When does the finite-range well (1 − r⁴)/r first bind in four dimensions, ℓ = 0? Pointwise and averaged bounds

Take H = −∇² − g v(r) (ħ = 1, mass ½) in the continuum in four dimensions, with v(r) = (1 − r⁴)/r for r < 1 and v = 0 beyond. Bound states with ℓ = 0 appear at g = g₁, g₂, …. Write the radial function at zero energy as f, and bound g₁ by iterating from f₀ = 1 − r²/2. Compare the start 1 − r⁴/3, and the case of ℓ = 1.

Bounds are rounded outwards (lower ones down, upper ones up), and Temple's parameter ρ is rounded down. Errors and gaps come from the printed numbers.

Let h = Gf be the bounded solution of −h″ − 3h′/r = v f on r ≤ 1 with h′(1) = −2h(1), which joins on to the radial function 1/r² outside. G has a positive kernel and eigenvalues 1/gⱼ, so g₁ lies between the extremes of f/Gf for any positive f (Collatz–Wielandt). Put fₙ₊₁ = Gfₙ.

v f₀ = 1/r − r/2 − r³ + r⁵/2
f₁ = 37/105 − r/3 + r³/30 + r⁵/35 − r⁷/126
f₀/f₁ has its minimum 1/(37/105) = 105/37 ≈ 2.8378 at r = 0, and has its maximum (1/2)/(23/315) = 315/46 ≈ 6.8478 at r = 1. Indeed f₀ − (105/37)f₁ = r(210 − 111r − 21r² − 18r⁴ + 5r⁶)/222 ≥ 0.
v f₁ = 37/(105r) − 1/3 + r²/30 − 37r³/105 + 38r⁴/105 − 13r⁶/315 − r⁸/35 + r¹⁰/126
f₂ = 6673/75600 − 37r/315 + r²/24 − r⁴/720 + 37r⁵/3675 − 19r⁶/2520 + 13r⁸/25200 + r¹⁰/4200 − r¹²/21168
f₁/f₂ has its minimum (37/105)/(6673/75600) = 26640/6673 ≈ 3.9922 at r = 0, and has its maximum (23/315)/(421/29400) = 6440/1263 ≈ 5.0990 at r = 1. Then f₃ and f₄ are found in the same way, but not written out.

G is symmetric, so aᵢ₊ⱼ = ∫₀¹ r³ v fᵢ fⱼ dr depends only on i + j, and each aₖ/aₖ₊₁ is a Rayleigh quotient above g₁.
a₀ = 1/3 − 1/5 − 3/28 + 1/9 − 1/44 = 397/3465 ≈ 0.1145743
a₁ = 48833/2116800 ≈ 0.02306926, a₀/a₁ = 2667840/537163 ≈ 4.966537
a₂ ≈ 0.0048150342, a₁/a₂ ≈ 4.791089
a₃ ≈ 0.0010148937, a₂/a₃ ≈ 4.744373
a₄ ≈ 0.00021452766, a₃/a₄ ≈ 4.730829

Temple's inequality needs a number ρ ≤ g₂. Here Tr G = ∫₀¹ r v dr/2 = 2/5 = 0.4, so g₁ ≤ a₁/a₂ ≤ 4.792 gives g₂ ≥ 1/(2/5 − 1/4.792) ≥ 5.22. Likewise Tr G² = 16/315 ≈ 0.050794 gives g₂ ≥ 11.7. With ρ = 11.7, g₁ ≥ (ρaₖ₊₁ − aₖ)/(ρaₖ₊₂ − aₖ₊₁) if the numerator is positive, and k = 0 gives about 0.155336/0.0332666. The row for fₙ gives the extremes of fₙ₋₁/fₙ, and then Temple's lower and Rayleigh's upper bound from the unrounded moments up to a₂ₙ, each pair with its relative gap.

iterate | least ratio | greatest | gap/g₁ | Temple | Rayleigh | gap/g₁
f₁ | 2.83 | 6.85 | 85% | 4.669 | 4.792 | 2.6%
f₂ | 3.99 | 5.10 | 23% | 4.7216 | 4.7309 | 0.20%
f₃ | 4.46 | 4.822 | 7.7% | 4.72468 | 4.72553 | 0.018%
f₄ | 4.635 | 4.753 | 2.5% | 4.724943 | 4.725024 | 0.0017%

A validated node count gives 4.7249707 < g₁ < 4.7249708, and g₂ ≈ 15.28. Measured from the middle of that interval, the last step divided the least ratio's error by 2.9 and Rayleigh's by 11. Knowing g₂ ≥ 15.2 would raise Temple's bound at f₂ to 4.72470, and cut its error from 0.071% to 0.0057%.

Starting instead from f₀ = 1 − r⁴/3:
v f₀ = 1/r − 4r³/3 + r⁷/3
f₁ = 52/135 − r/3 + 4r⁵/105 − r⁹/297
f₀/f₁ has its minimum 1/(52/135) = 135/52 ≈ 2.5962 at r = 0, and has its maximum (2/3)/(20/231) = 77/10 = 7.7 at r = 1. Indeed f₀ − (135/52)f₁ = r(10395 − 4004r³ − 1188r⁴ + 105r⁸)/12012 ≥ 0.
v f₁ = 52/(135r) − 1/3 − 52r³/135 + 13r⁴/35 − 431r⁸/10395 + r¹²/297
f₂ = 192/1925 − 52r/405 + r²/24 + 52r⁵/4725 − 13r⁶/1680 + 431r¹⁰/1247400 − r¹⁴/66528
f₁/f₂ has its minimum (52/135)/(192/1925) = 5005/1296 ≈ 3.8619 at r = 0, and has its maximum (20/231)/(1105/66528) = 1152/221 ≈ 5.2127 at r = 1.
a₀ = 1/3 − 5/21 + 7/99 − 1/135 = 1648/10395 ≈ 0.1585378
a₁ = 52/405 − 1/12 − 208/2835 + 19/315 + 52/4455 − 859/62370 + 67/62370 − 1/17820 = 643/20790 ≈ 0.03092833, a₀/a₁ = 3296/643 ≈ 5.125972
a₂ ≈ 0.006402889, a₁/a₂ ≈ 4.830371
So a₁/a₂ gives g₁ ≤ 4.84, an error of 2.4% instead of 1.4%, and f₁/f₂ lies between 3.86 and 5.22, a gap of 29% instead of 23%.

For ℓ = 1, the radial function is r f, −h″ − 5h′/r = v f with h′(1) = −4h(1), and aᵢ₊ⱼ = ∫₀¹ r⁵ v fᵢ fⱼ dr. From f₀ = 1 − 2r²/3:
v f₀ = 1/r − 2r/3 − r³ + 2r⁵/3
f₁ = 53/315 − r/5 + 2r³/63 + r⁵/45 − 2r⁷/231
f₀/f₁ has its minimum 1/(53/315) = 315/53 ≈ 5.9434 at r = 0, and has its maximum (1/3)/(47/3465) = 1155/47 ≈ 24.574 at r = 1. Indeed f₀ − (315/53)f₁ = r(2079 − 1166r − 330r² − 231r⁴ + 90r⁶)/1749 ≥ 0.
v f₁ = 53/(315r) − 1/5 + 2r²/63 − 53r³/315 + 2r⁴/9 − 4r⁶/99 − r⁸/45 + 2r¹⁰/231
f₂ = 7591/415800 − 53r/1575 + r²/60 − r⁴/1008 + 53r⁵/14175 − r⁶/270 + r⁸/2376 + r¹⁰/6300 − r¹²/22176
f₁/f₂ has its minimum (53/315)/(7591/415800) = 69960/7591 ≈ 9.2162 at r = 0, and has its maximum (47/3465)/(4241/4989600) = 67680/4241 ≈ 15.959 at r = 1.
a₀ = 1/5 − 4/21 − 5/81 + 4/33 − 4/117 = 14116/405405 ≈ 0.03481950
a₁ = 373/161700 ≈ 0.002306741, a₀/a₁ = 1976240/130923 ≈ 15.09467
a₂ ≈ 0.0001642347, a₁/a₂ ≈ 14.04539
a₃ ≈ 0.00001201020, a₂/a₃ ≈ 13.67460
a₄ ≈ 8.878539×10⁻⁷, a₃/a₄ ≈ 13.52723
Tr G² = 1/135 ≈ 0.0074074 and g₁ ≤ a₁/a₂ ≤ 14.05 allow ρ = 20.6. Temple's quotient at f₂ is about 0.0000831755/(6.27959×10⁻⁶), so the moments give 13.24 ≤ g₁ ≤ 13.53, while f₁/f₂ lies between 9.2 and 16.0. These gaps are 2.2% and 51% of the node count's g₁ ≈ 13.42.